Three electrons in a harmonic trap with a dimple, in one dimension

Three electrons (ħ = m = 1) move in the continuum on the whole line, in the potential v(x) = 0.125x² − exp(−(x − 1)²/0.25). They have the softened Coulomb repulsion w(r) = 1/√(r² + 0.0625). E is the lowest doublet, and E′ the lowest quartet.

Bounds, including those on v, orbital energies and Onsager's cost, are rounded outwards (lower ones down, upper ones up). Gaps come from the printed numbers.

Cutting the line at ±7 with Neumann conditions can only lower E, and v ≥ 6.124 outside. With one, two or three electrons out there, their repulsion dropped and the rest bounded as below, the energy is at least 0.963 + 6.124 = 7.087, −0.068 + 2 × 6.124 = 12.180 or 3 × 6.124 = 18.372. So a lower bound for |x| < 7 holds on the whole line, up to 7.087.

Inside the cuts, orbitals 1 to 4 have energies of at least −0.068, 0.604, 1.204, 1.659. Dropping w gives E ≥ −2 × 0.068 + 0.604 = 0.468.

Onsager: w is positive definite, so the three electrons with countercharges 0.5, 0.7 and 0.5 at −2, 0.25 and 1.75 have energy ≥ 0, self-terms included. In place of their repulsion, v gains 0.5w(|x + 2|) + 0.7w(|x − 0.25|) + 0.5w(|x − 1.75|), at a cost of ½(3 + 0.5² + 0.7² + 0.5²)w(0) + 0.35w(1.5) + 0.35w(2.25) + 0.25w(3.75) ≤ 8.432. The new levels inside the cuts give E ≥ 2 × 1.887 + 2.158 − 8.432 = −2.500, worse than dropping w.

A preliminary trial state gives E ≤ 2.94. Bazley's inequality w ≥ P[P(w + c)⁻¹P]⁻¹P − c holds for any projection P and shift c > 0. If P keeps the orbital products with energy under the cutoff 2.94 + 3c, all others stay at or above 2.94, and a finite matrix gives the bound. Projected singly, the pairs in the orbitals (1,1,2), even or odd under exchange, would trade means for harmonic means:
pair | number | ⟨w⟩ | 1/⟨1/(w + 0.2)⟩ − 0.2
(1,1) even | 1 | 1.637 | 1.112
(1,2) odd | 1.5 | 0.919 − 0.342 ≈ 0.577 | 0.490
(1,2) even | 0.5 | 0.919 + 0.342 ≈ 1.261 | 0.776
First order is about 0.468 + 1.637 + 1.5 × 0.577 + 0.5 × 1.261 ≈ 3.601. The cutoff 3.54 keeps 27 doublets and gives 2.819. The best trial state's main configurations in the first eight orbitals have these uncertified weights.
orbitals | energy | in that matrix's lowest state | in the best trial state
(1,1,2) | −2 × 0.068 + 0.604 = 0.468 | 0.6766 | 0.5805
(1,1,4) | −2 × 0.068 + 1.659 = 1.523 | 0.0854 | 0.1026
(1,1,3) | −2 × 0.068 + 1.204 = 1.068 | 0.1025 | 0.0935
(1,2,3) | −0.068 + 0.604 + 1.204 = 1.740 | 0.0719 | 0.0896
(1,2,4) | −0.068 + 0.604 + 1.659 = 2.195 | 0.0259 | 0.0416
(1,3,4) | −0.068 + 1.204 + 1.659 = 2.795 | 0.0128 | 0.0273
(2,3,3) | 0.604 + 2 × 1.204 = 3.012 | 0.0065 | 0.0134
all others | – | 0.0184 | 0.0515

Rayleigh–Ritz with walls at ±7 gives upper bounds, and gaps are relative to w's effect, 2.46.
c | cutoff | Neumann states | lower | upper | gap | time
0.2 | 3.54 | 27 | 2.81 | 2.99 | 7.3% | 30 ms
0.7 | 5.04 | 70 | 2.877 | 2.945 | 2.8% | 40 ms
1.5 | 7.44 | 204 | 2.901 | 2.934 | 1.3% | 60 ms
3 | 11.94 | 758 | 2.915 | 2.928 | 0.53% | 0.27 s
So 2.915 ≤ E ≤ 2.928. The trial state has ⟨Σw⟩ ≈ 1.86 and largest natural occupations 1.845, 0.997, 0.108, 0.038.

The same method encloses the other state.
state | bound without w (inside the cuts) | main orbitals and weight | lower | upper | minus E
lowest quartet | 1.740 | (1,2,3), 87% | 3.2470 | 3.2481 | [0.3190, 0.3331]

Other repulsions give:
w | E | E′ − E
0.1/√(r² + 0.0625) | [0.77420, 0.77517] | [1.13103, 1.13215]
0.25/√(r² + 0.0625) | [1.2029, 1.2073] | [0.93962, 0.94466]
0.5/√(r² + 0.0625) | [1.8487, 1.8586] | [0.6728, 0.6845]
1.5/√(r² + 0.0625) | [3.744, 3.756] | [0.1408, 0.1558]